Anharmonic zero-point energy of Br₃⁻

In dimensionless normal coordinates q ∈ ℝ⁴, without rotational and Coriolis terms, model Br₃⁻ by H = Σωᵢ(pᵢ² + qᵢ²)/2 + V₃ + V₄ + 0.004Σqᵢ⁶, with pᵢ = −i∂ᵢ. In cm⁻¹, ω₁ = 175 (Br–Br stretch), ω₂ = 151 (Br–Br stretch), ω₃ = 86 (bend) and ω₄ = 86 (bend), and

V₃ = −19q₁²q₂ − 4.1q₂³ + 2.2(q₂q₃² + q₂q₄²),
V₄ = 0.57q₁⁴ + 1.3q₁²q₂² − (q₁²q₃² + q₁²q₄²) + 0.12q₂⁴ − 0.38(q₂²q₃² + q₂²q₄²) − 0.072(q₃⁴ + q₄⁴) − 0.14q₃²q₄².

These are the leading terms, rounded, of a fit to B3LYP/def2-TZVPPD gradients, and the sextic wall is added by hand. Bound the lowest eigenvalue E. All claims are about this model, not about experiment.

Bounds, including any figure marked "at least", are rounded outwards (lower ones down, upper ones up), and the threshold for t is rounded up. Widths and percentages come from the printed numbers.

The wall is needed. Without it, the potential along q = t(0, 0, 1, 0) is 43t² − 0.072t⁴, negative beyond t = 24.5, so a wave packet moved out there has arbitrarily low energy.

The harmonic ground state has energy 249, plus ¾(0.57 + 0.12 − 0.144) + ¼(1.3 − 2 − 0.76 − 0.14) = 0.0095 from V₄ and 0.03 from the wall. So E ≤ 249.0395. At second order, V₃'s mean slopes lower this by 13.45²/302 = 0.5990, and its three-quantum states by 0.2155 (0.1801 from q₁²q₂). The result, 248.2250, is no bound.

For polynomials Wᵢ(q), ‖(∂ᵢ + Wᵢ)ψ‖² ≥ 0 says that pᵢ² ≥ ∂ᵢWᵢ − Wᵢ². So E ≥ L if the potential plus Σωᵢ(∂ᵢWᵢ − Wᵢ²)/2 − L is a sum of squares. A semidefinite program finds W and Gram matrices of sizes 10, 6, 6, 2, 6, 2, 2 and 1, which are then made exact and checked. The slack is the distance from L to the best upper bound, 248.2269, relative to the 0.813 by which the harmonic state lies above that.

terms in Wᵢ | coefficients | L | slack | time
linear | 5 | 149.2 | 12200% | 200 ms
linear, and qᵢ², qᵢ³ | 10 | 233.8 | 1770% | 100 ms
any quadratic (without qᵢ³) | 12 | 213.0 | 4330% | 200 ms
cubic in qᵢ and one other mode | 28 | 248.151 | 9.3% | 100 ms
any cubic | 28 | 248.151 | 9.3% | 100 ms

Ritz's method gives E ≤ 248.440 with up to 2 quanta (15 states), 248.2274 with up to 4 quanta (70 states) and 248.2269 with up to 6 quanta (210 states). Up to 14 quanta change none of these digits.

The last certificate's largest terms are

W₁ ≈ 0.9989q₁ − 0.0725q₁q₂ + 0.0024q₁³ − 0.002q₁q₃² − 0.002q₁q₄²
W₂ ≈ 0.9985q₂ − 0.0614 − 0.0413q₁² − 0.0271q₂² + 0.0067q₃²
W₃ ≈ 0.9961q₃ + 0.0138q₂q₃ − 0.0072q₁²q₃ − 0.0024q₂²q₃ − 0.0009q₃q₄²
W₄ ≈ 0.9961q₄ + 0.0138q₂q₄ − 0.0072q₁²q₄ − 0.0024q₂²q₄ − 0.0009q₃²q₄

To first order, −19q₁²q₂ calls for 2·(−19)/501 = −0.076 as the coefficient of q₁q₂ in W₁; the optimum has −0.073. The dual program is a relaxation: it minimizes the energy over moments of q that obey just these inequalities. The next table gives the fall in L when one Wᵢ alone is kept linear, and uncertified moments for linear W / cubic W / the best Ritz state.

mode | loss | ⟨q⟩ | ⟨q²⟩ | ⟨q⁴⟩
1 (175) | 10 | 0 | 0.944 / 0.504 / 0.504 | 74.36 / 0.65 / 0.76
2 (151) | 7.7 | 0.038 / 0.089 / 0.089 | 0.657 / 0.512 / 0.512 | 35.77 / 0.73 / 0.79
3 (86) | 0.21 | 0 | 0.946 / 0.505 / 0.505 | 74.60 / 0.77 / 0.76
4 (86) | 0.21 | 0 | 0.946 / 0.505 / 0.505 | 74.60 / 0.77 / 0.76

Of the first row's slack, the second row (one-mode terms) removes 85%, and the fourth (those and pairs of modes) 99.923%. For this model of Br₃⁻, 248.151 ≤ E ≤ 248.2269, a width of 0.031% of E. The harmonic value 249 is too high by at least 0.77, and the second-order one is not excluded. With the wall raised from 0.004, the same methods give [248.223, 248.290] (width 0.067) at 0.012 and [248.36, 248.51] (width 0.15) at 0.04.

Gaps and ratios use the printed bounds unless stated. Intermediate decimals and uncertified values are each rounded from full precision. The final lower bound is the row 'any cubic', and needs its whole certificate, not just the terms printed.